Using the spin of an open shell in a 2-RDM bound: 6 electrons in 6 orbitals of triplet carbon suboxide with its C2–C3–C4 angle at 180°

Triplet carbon suboxide (C₃O₂, SMILES O=C=C=C=O, with its heavy atoms numbered from the left), with its C2–C3–C4 angle set to 180°. It lies along y. Bond lengths in Å: O1–C2, C4–O5 1.19; C2–C3, C3–C4 1.30. We keep 6 electrons in 6 localized ROHF/6-31G orbitals of the triplet, and freeze the other 28. Filled in the mean field: 1 = σ(C2–C3), 2 = πx(C2–C3–C4). Half filled: 3 = pz(C3), 4 = px(O1) − px(C2) + px(C4) − px(O5). Empty: 5 = πx*(C2–C3–C4), 6 = σ*(C2–C3).

H = Σ h_pq E_pq + ½ Σ (pq|rs)(E_pq E_rs − δ_qr E_ps), where E_pq = a_p†a_q + b_p†b_q, and a and b annihilate up and down electrons. Our bounds are for this finite model, defined by these rounded integrals, with h_pq = h_qp, (pq|rs) = (qp|rs) = (rs|pq) and all others zero. All energies are in millihartree.
h11 = −3484, h22 = −2588, h33 = −2411, h44 = −1835, h55 = −1963, h66 = −2095, h16 = 110, h24 = 149, h25 = 278, h45 = 172
(11|11) = 749, (11|22) = 476, (11|33) = 443, (11|44) = 356, (11|55) = 444, (11|66) = 718, (22|22) = 457, (22|33) = 400, (22|44) = 333, (22|55) = 421, (22|66) = 485, (33|33) = 429, (33|44) = 302, (33|55) = 376, (33|66) = 455, (44|44) = 348, (44|55) = 357, (44|66) = 364, (55|55) = 427, (55|66) = 467, (66|66) = 740
(12|12) = 54, (13|13) = 44, (14|14) = 25, (15|15) = 22, (16|16) = 149, (23|23) = 16, (24|24) = 73, (25|25) = 88, (26|26) = 27, (34|34) = 3, (35|35) = 9, (36|36) = 27, (45|45) = 120, (46|46) = 15, (56|56) = 38
(11|16) = 8, (11|24) = −90, (11|25) = −65, (11|45) = −90, (22|16) = −50, (22|25) = −75, (33|16) = −66, (33|25) = −71, (44|16) = 28, (44|25) = 27, (55|16) = −22, (55|25) = −34, (66|16) = 4, (66|24) = −83, (66|25) = −70, (66|45) = −93
(12|14) = −30, (12|15) = −9, (12|26) = −15, (12|46) = −15, (12|56) = 42, (13|36) = −25, (14|15) = −7, (14|26) = −5, (14|46) = 17, (14|56) = −24, (15|26) = 23, (15|46) = −12, (15|56) = −7, (16|24) = −42, (16|25) = 74, (16|45) = −56, (23|35) = −10, (24|45) = 86, (26|46) = −10, (26|56) = −12, (46|56) = −14

How cheaply can we narrow the window on the energy E of the lowest triplet, and how much comes from its spin alone? The variational 2-RDM (two-electron reduced density matrix) lower bound, or bootstrap, is a semidefinite program. Its unknowns are the one- and two-body moments (expectation values), and it minimizes ⟨H⟩ under conditions that the true state meets. The moments that it finds, the minimizer, need not be those of any state. They can be taken real, and averaged over spin rotations and the changes of orbitals' signs that leave H unchanged. For an open shell, averaging over rotations makes the program smaller but the bound weaker. We start with the sum rules ⟨N⟩ = 6, ⟨E_pq N⟩ = 6⟨E_pq⟩ and ⟨S²⟩ = 2, and with ⟨O†O⟩ ≥ 0 for every O that removes two electrons (the P condition), adds two (Q) or moves one (G). Our plan from the start is to take the state with Sz = S in place of the average over rotations. In the first step we compare that with some cheap conditions, and then we set a target for the gap. At each later step we try further conditions, going on to larger ones, up to a limit, if none gains much. We shortlist them by their results, and from that list keep the cheapest that meets the target, or else the cheapest that gains at least three quarters as much as the best.

For orbital 1, say, α1 = a1†a1, β1 = b1†b1, α1′ = 1 − α1, n1 = E11, m1 = 2 − n1, q1 = n1 − 1, S1 is its spin, and z1, s1 and d1 project on zero, single and double occupation. A configuration lists the number of electrons in each orbital. The upper bound comes from a trial state, here the lowest triplet eigenvector, at −10227.419. Its main configurations, with their weights rounded down, are 221100 95.6%, 211110 2.7%, 201120 0.74%, 111111 0.32%, 021102 0.22%, 121011 0.09%. Numbers are computed in floating point unless they are called proved. Proved bounds are rounded outwards. Unproved energies and gains can be off by 1 in their last digit, as we round them so that they add up. Working uses the printed numbers, an expectation value given without working uses the unrounded moments, and a 0 may be a small number rounded.

Step 1. P, Q and G give −10241.062, which leaves a gap of 13.643. We show a few of the moments, rounded, in units of 10⁻³. We mostly pick ones that differ a lot from the trial state's, or that a test below depends on.
moment | meaning | trial state | minimizer
d6 | σ*(C2–C3) doubly occupied | 3 | 6
q3 | excess electrons in pz(C3) | 0 | 45
s3 | pz(C3) singly occupied | 1000 | 954
z1 | σ(C2–C3) empty | 2 | 5
S2·S3 | spin correlation of πx(C2–C3–C4) and pz(C3) | 6 | 17
E52 | an electron from πx(C2–C3–C4) to πx*(C2–C3–C4) | 24 | 37
E52² | a pair from πx(C2–C3–C4) to πx*(C2–C3–C4) | −170 | −228
Against the trial state, the minimizer changes the terms of H that move no electrons by +12.93. Among the others, it saves most on moving an electron from πx(C2–C3–C4) to πx*(C2–C3–C4) (−5.68), then a pair from πx(C2–C3–C4) to πx*(C2–C3–C4) (−5.15), then two electrons from σ(C2–C3) and πx(C2–C3–C4) to πx*(C2–C3–C4) and σ*(C2–C3) (−5.10).

In this step we search separately for inequalities that involve the total spin, and reserve up to two numbered tests for them, even if other kinds of test promise more. To find the other numbered tests, we scan thousands of simple inequalities at the minimizer, and pick a few that it breaks, favouring short ones with a large estimated gain.

(1) While pz(C3) holds one electron, the other orbitals have spin ½ or 3/2, to make 1 in all. Then S3·S = ½(S² + S3² − (S − S3)²) is 1 or −½. So S3·S ≤ s3.
⟨S3·S⟩ = ⟨¾ s3 + S1·S3 + S2·S3 + S3·S4 + S3·S5 + S3·S6⟩ = ¾(954) + 2 + 17 + 238 + 15 + 2 = 989.5
⟨s3 − S3·S⟩ = 954 − 989.5 = −35.5, which is impossible. The trial state gives 3.

(2) Let T = S1 + S3, the spin of σ(C2–C3) and pz(C3), and R = S − T. They must couple to spin 1, so T·S = ½(S² + T² − R²) is 0 if T² = 0, and otherwise has these ranges: T² = ¾, −½ to 1; T² = 2, −1 to 2. So 4 T² − 3 T·S ≥ 0.
⟨T²⟩ = ⟨¾ s1 + ¾ s3 + 2 S1·S3⟩ = ¾(6) + ¾(954) + 2(2) = 724
⟨T·R⟩ = ⟨S1·S2 + S1·S4 + S1·S5 + S1·S6 + S2·S3 + S3·S4 + S3·S5 + S3·S6⟩ = −3 + 3 + 3 + (−3) + 17 + 238 + 15 + 2 = 272
With T·S = T² + T·R, ⟨4 T² − 3 T·S⟩ = ⟨T² − 3 T·R⟩ = 724 − 3(272) = −92, which is impossible. The trial state gives 22.2.

(3) An odd number of electrons in orbital 4 leaves a net spin. With Y = q4 and T = 2 S1 − S4 + 2 S6, Y + 2Tz is odd, so its square is at least 1, and averaging over rotations gives 3Y² + 4T² ≥ 3.
⟨Y²⟩ = ⟨1 − s4⟩ = 1000 − 955 = 45
⟨T²⟩ = ⟨3 s1 + ¾ s4 + 3 s6 − 4 S1·S4 + 8 S1·S6 − 4 S4·S6⟩ = 3(6) + ¾(955) + 3(4) − 4(3) + 8(−3) − 4(3) ≈ 698
⟨3Y² + 4T² − 3⟩ = 3(45) + 4(698) − 3000 = −73, which is impossible. The trial state gives 54.

Erdahl's T2 condition is ⟨O†O + OO†⟩ ≥ 0 for any sum O of products of a creator followed by two annihilators. The three-body terms cancel. Braces limit O to some orbitals. Three sets in braces give the orbitals for each of O's three factors. Doublet or quartet limits O to that spin. We can ask that a few orbitals have a positive reduced density matrix, with only the electron numbers and spins that the other orbitals can complete. Its higher moments are new unknowns, shared with any other condition on those orbitals.
A condition's cost is its number of Lagrange multipliers: one for an equation or inequality, and r(r + 1)/2 for each spin block with r rows, which makes 2034 for P, Q and G. Its least eigenvalue is that of its matrix at the current minimizer, in the moments' units, with a row for each distinct product of operators. Its gain is the rise in the bound when we add it and solve again. A density matrix has a row for each allowed state. Higher moments are chosen to make the least eigenvalue as large as possible, even where kept conditions share them.
Instead of averaging over rotations, we can take the member |ψ⟩ of the multiplet with Sz = S. Its up and down moments are then separate unknowns, the sum rules say that N↑ − 4, N↓ − 2 and S₊ = Σ a_p†b_p annihilate it, and each block has one change in Sz instead of one spin.
To search for good orbitals for a type of condition, we estimate the gains of many choices, solve with up to three of the most promising, and list the best. Other candidates may just take the orbitals of a numbered test. In all we solve with 10 conditions, and list 8.
condition | cost | least eigenvalue | gain
(1) alone | 1 | – | 3.898
(1) for every choice of orbitals | 6 | – | 3.917
(2) for every choice of orbitals | 15 | – | 3.738
density matrix of {1,4,6} | 103 | −0.39 | 0.930
density matrices of {1,3,6}, {2,3,4}, {2,3,5} and {3,4,5} | 412 | −1.9 | 5.148
T2 on {1,3,6} | 423 | −5.5 | 1.530
quartet T2 on {1,2,4,5,6}†{1,5,6}{2,5,6} | 465 | −2.5 | 1.695
P, Q and G for Sz = S | 5772 | – | 12.002
Taking Sz = S gains most in this table, but we put a low cap on the others' cost. Adding all of T1 instead, as defined below, would gain 11.116 at a cost of 2695. As planned, we take Sz = S from now on, and the gap falls to 1.641. We set a target of 0.4.

Step 2. The unit is now 10⁻⁵.
moment | meaning | trial state | minimizer
m1n6 | holes in σ(C2–C3) times electrons in σ*(C2–C3) | 1505 | 1807
n5n6 | electrons in πx*(C2–C3–C4) times electrons in σ*(C2–C3) | 468 | 861
α2 − β2 | spin density of πx(C2–C3–C4) | 1879 | 2002
α4 − β4 | spin density of orbital 4 | 95702 | 95507
E31E63 | electrons from σ(C2–C3) to pz(C3) and from pz(C3) to σ*(C2–C3) | 2475 | 3170

T1 is like T2, but for products of three annihilators.
(4) This tests the amplitude for moving an electron from σ(C2–C3) to σ*(C2–C3) with the T1 operators u = b1a3b6 and v = a1b1b3, writing (u,v) for ⟨u†v + vu†⟩.
(u,u) = ⟨β1α3β6 + β1′α3′β6′⟩ = ⟨β1′ − β1′α3 − β1′β6 + α3β6⟩ = 621 − 557 − 529 + 491 = 26
(v,v) = ⟨α1β1β3 + α1′β1′β3′⟩ = ⟨β3 + α1′β1′ − α1′β3 − β1′β3⟩ = 174 + 323 − 58 − 65 = 374
(u,v) = ⟨−a3†b6†b3a1⟩ = −211
For O = 2u + v, (O,O) = 4(26) + 374 + 4(−211) = −366, which is impossible. The trial state gives 82.

(5) X = α1′ + β1′ − α6 takes integer values, so X(X − 1) ≥ 0.
⟨½X(X − 1)⟩ = ⟨α6 + α1′β1′ − α1′α6 − β1′α6⟩ = 590 + 323 − 493 − 440 = −20, which is impossible. The trial state gives 25.9.

T2′ extends T2 by letting each of its two squares add its own single annihilators, on any of the same orbitals, to O. Spin-resolved P, Q and G count only the part of O|ψ⟩ whose spin equals its Sz = M ≥ 0. With O′ = [S₊, O] and O″ = [S₊, O′], its squared norm is ⟨O†O⟩ − ⟨O′†O′⟩/(2M + 2) + ⟨O″†O″⟩/(2(2M + 2)(2M + 3)).
We solve with 15 conditions, and list 11.
condition | cost | least eigenvalue | gain
T1 on {1}{3}{1,6} | 22 | −76 | 0.070
density matrix of {1,6} | 26 | – | 0.015
(5) for every choice of orbitals | 30 | – | 0.010
T1 on {1,3,6} | 92 | −77 | 0.085
T2 on {2,3} | 116 | −2.4 | 0.000
T2′ on {1,6} | 216 | −3.5 | 0.003
T2 on {2,3,4,5}†{1,6}{1,6} | 440 | −88 | 0.308
T1 on {1,2,5,6} | 620 | −122 | 0.582
spin-resolved P | 906 | −43 | 0.037
spin-resolved Q | 906 | −33 | 0.022
spin-resolved G | 3960 | −63 | 0.371
We keep T1 on {1,2,5,6}, and the gap falls to 1.059.

Step 3.
moment | meaning | trial state | minimizer
n5n6 | electrons in πx*(C2–C3–C4) times electrons in σ*(C2–C3) | 468 | 724
q3q4 | excess electrons in pz(C3) times excess electrons in orbital 4 | 0 | 72
α3 − β3 | spin density of pz(C3) | 99699 | 99611
α4 − β4 | spin density of orbital 4 | 95702 | 95583
E31E63 | electrons from σ(C2–C3) to pz(C3) and from pz(C3) to σ*(C2–C3) | 2475 | 3229

(6) This tests the amplitude for moving an electron from σ(C2–C3) to σ*(C2–C3) with the T1 operators u = a1b3a6, v = a3a6b6 and w = a2b3a5.
(u,u) = ⟨α1β3α6 + α1′β3′α6′⟩ = ⟨α1′ − α1′β3 − α1′α6 + β3α6⟩ = 492 − 33 − 458 + 68 = 69
(v,v) = ⟨α3α6β6 + α3′α6′β6′⟩ = ⟨1 − α3 − α6 − β6 + α3α6 + α3β6 + α6β6⟩ = 100000 − 99827 − 611 − 524 + 517 + 505 + 295 = 355
(w,w) = ⟨α2β3α5 + α2′β3′α5′⟩ = ⟨α2′ − α2′β3 − α2′α5 + β3α5⟩ = 1438 − 25 − 1405 + 162 = 170
(u,v) = ⟨−a3†b6†b3a1⟩ = −204
(u,w) = ⟨a1†a6†a5a2⟩ = −33
(v,w) = 0
For O = 4u + 2v + w, (O,O) = 16(69) + 4(355) + 170 + 16(−204) + 8(−33) + 4(0) = −834, which is impossible. The trial state gives 109.

(7) X = α3 + β3 − α4 takes integer values, so X(X − 1) ≥ 0.
⟨½X(X − 1)⟩ = ⟨α4 + α3β3 − α3α4 − β3α4⟩ = 97750 + 45 − 97608 − 215 = −28, which is impossible. The trial state gives 0.

We solve with 15 conditions, and list 11.
condition | cost | least eigenvalue | gain
(7) alone | 1 | – | 0.020
(6) with any coefficients | 6 | −41 | 0.032
(7) for every choice of orbitals | 30 | – | 0.020
T2 on {3,4} | 116 | −28 | 0.020
T2′ on {3,4} | 216 | −28 | 0.020
T2 on {2,4,5}†{1,6}{1,6} | 252 | −56 | 0.099
T1 on {3}{5,6}{1,2,6} | 302 | −44 | 0.054
T1 on {1,4,5,6} | 620 | −56 | 0.116
spin-resolved Q | 906 | −8.2 | 0.018
spin-resolved P | 906 | −15 | 0.006
spin-resolved G | 3960 | −68 | 0.241
We keep spin-resolved G, and the gap falls to 0.818.

Step 4. The unit is now 10⁻⁴.
moment | meaning | trial state | minimizer
q3 | excess electrons in pz(C3) | 0 | 4
m1m2 | holes in σ(C2–C3) times holes in πx(C2–C3–C4) | 42 | 61
m1n6 | holes in σ(C2–C3) times electrons in σ*(C2–C3) | 151 | 165
α3 − β3 | spin density of pz(C3) | 9970 | 9963
α4 − β4 | spin density of orbital 4 | 9570 | 9557
Against the trial state, the minimizer changes the terms of H that move no electrons by +1.57. Among the others, it saves most on moving a pair from σ(C2–C3) to σ*(C2–C3) (−0.49), then two electrons from σ(C2–C3) and πx(C2–C3–C4) to πx*(C2–C3–C4) and σ*(C2–C3) (−0.45), then an electron from πx(C2–C3–C4) to πx*(C2–C3–C4) (−0.41).

(8) X = α3 + β3 + α6 − 1 takes integer values, so X(X − 1) ≥ 0.
⟨½X(X − 1)⟩ = ⟨1 − α3 − β3 − α6 + α3β3 + α3α6 + β3α6⟩ = 10000 − 9983.1 − 20.5 − 60 + 3.8 + 52.8 + 5.2 = −1.8, which is impossible. The trial state gives 0.

(9) This tests the amplitude for moving an electron from πx(C2–C3–C4) to orbital 4 with the T1 operators u = a1a2b6, v = a1b2a6, w = a1a4b6 and x = b1a2a6.
(u,u) = ⟨α1α2β6 + α1′α2′β6′⟩ = ⟨β6 + α1′α2′ − α1′β6 − α2′β6⟩ = 52 + 4 − 30 − 14 = 12
(v,v) = ⟨α1β2α6 + α1′β2′α6′⟩ = ⟨α6 + α1′β2′ − α1′α6 − β2′α6⟩ = 60 + 22 − 46 − 23 = 13
(w,w) = ⟨α1α4β6 + α1′α4′β6′⟩ = ⟨α1′ − α1′α4 − α1′β6 + α4β6⟩ = 49 − 44 − 30 + 42 = 17
(x,x) = ⟨β1α2α6 + β1′α2′α6′⟩ = ⟨α6 + β1′α2′ − β1′α6 − α2′α6⟩ = 60 + 19 − 41 − 10 = 28
(u,v) = ⟨−a2†b6†b2a6⟩ = 8
(u,w) = ⟨−a4†a2α1′ + a4†a2β6⟩ = −3 + 11 = 8
(u,x) = ⟨−a1†b6†b1a6⟩ = −18
(v,w) = ⟨−a4†b6†b2a6⟩ = −8
(v,x) = ⟨−a1†b2†b1a2⟩ = −13
(w,x) = 0
For O = 2u − v − w + x, (O,O) = 4(12) + 13 + 17 + 28 − 4(8) − 4(8) + 4(−18) + 2(−8) − 2(−13) − 2(0) = −20, which is impossible. The trial state gives 8. Mixing in 20/28 ≈ 71% of the trial state would repair it, so alone it can close at most that much of the gap.

We solve with 18 conditions, and list 12. From a long list like this one we also drop some at random, but never the best of all.
condition | cost | least eigenvalue | gain
(8) alone | 1 | – | 0.005
(9) alone | 1 | – | 0.020
(8) for every choice of orbitals | 30 | – | 0.005
density matrix of {1,2,6} | 205 | – | 0.072
T2′ on {3,4} | 216 | −1.9 | 0.012
T1 on {1,2,4,6} | 620 | −4.3 | 0.059
T1 on {1,4,5,6} | 620 | −4.1 | 0.070
T2 on {1,6}†{2,4,5}{2,4,5} | 642 | −6.3 | 0.155
spin-resolved P | 906 | −0.20 | 0.002
spin-resolved Q | 906 | −0.68 | 0.013
T1 on {1,2,4,5,6} | 2660 | −6.9 | 0.615
T2 on {1,2,4,5,6}†{4,6}{1,4,6} | 3320 | −4.7 | 0.095
We keep T1 on {1,2,4,5,6}, and the gap falls to 0.203.

That meets the target. All three spin-resolved conditions, in place of our additions, would leave 1.256. Leaving out each addition in turn would lose 0.000, 0.047 and 0.615. So spin-resolved G, the costliest that the target can spare, could now be dropped, which would save 3960 and leave a gap of 0.250. For comparison, P, Q and G for Sz = S would leave 0.171 with all of T1 at a cost of 8610, or 0.022 with all of T2′ at a cost of 109632.

For the conditions that we kept, the Lagrange multipliers write H as a constant plus terms with nonnegative expectation values (a sum-of-squares certificate, too long to print). Rounding them and the trial state, checking in exact arithmetic and rounding the result outwards proves −10227.622 ≤ E ≤ −10227.418.
Evaluating the certificate in the trial state shows where the remaining gap is, rounded so as to add up: 0.003 in P, 0.004 in Q, 0.023 in G, 0.120 in spin-resolved G and 0.053 in T1 on {1,2,4,5,6}. The other condition has under 0.001.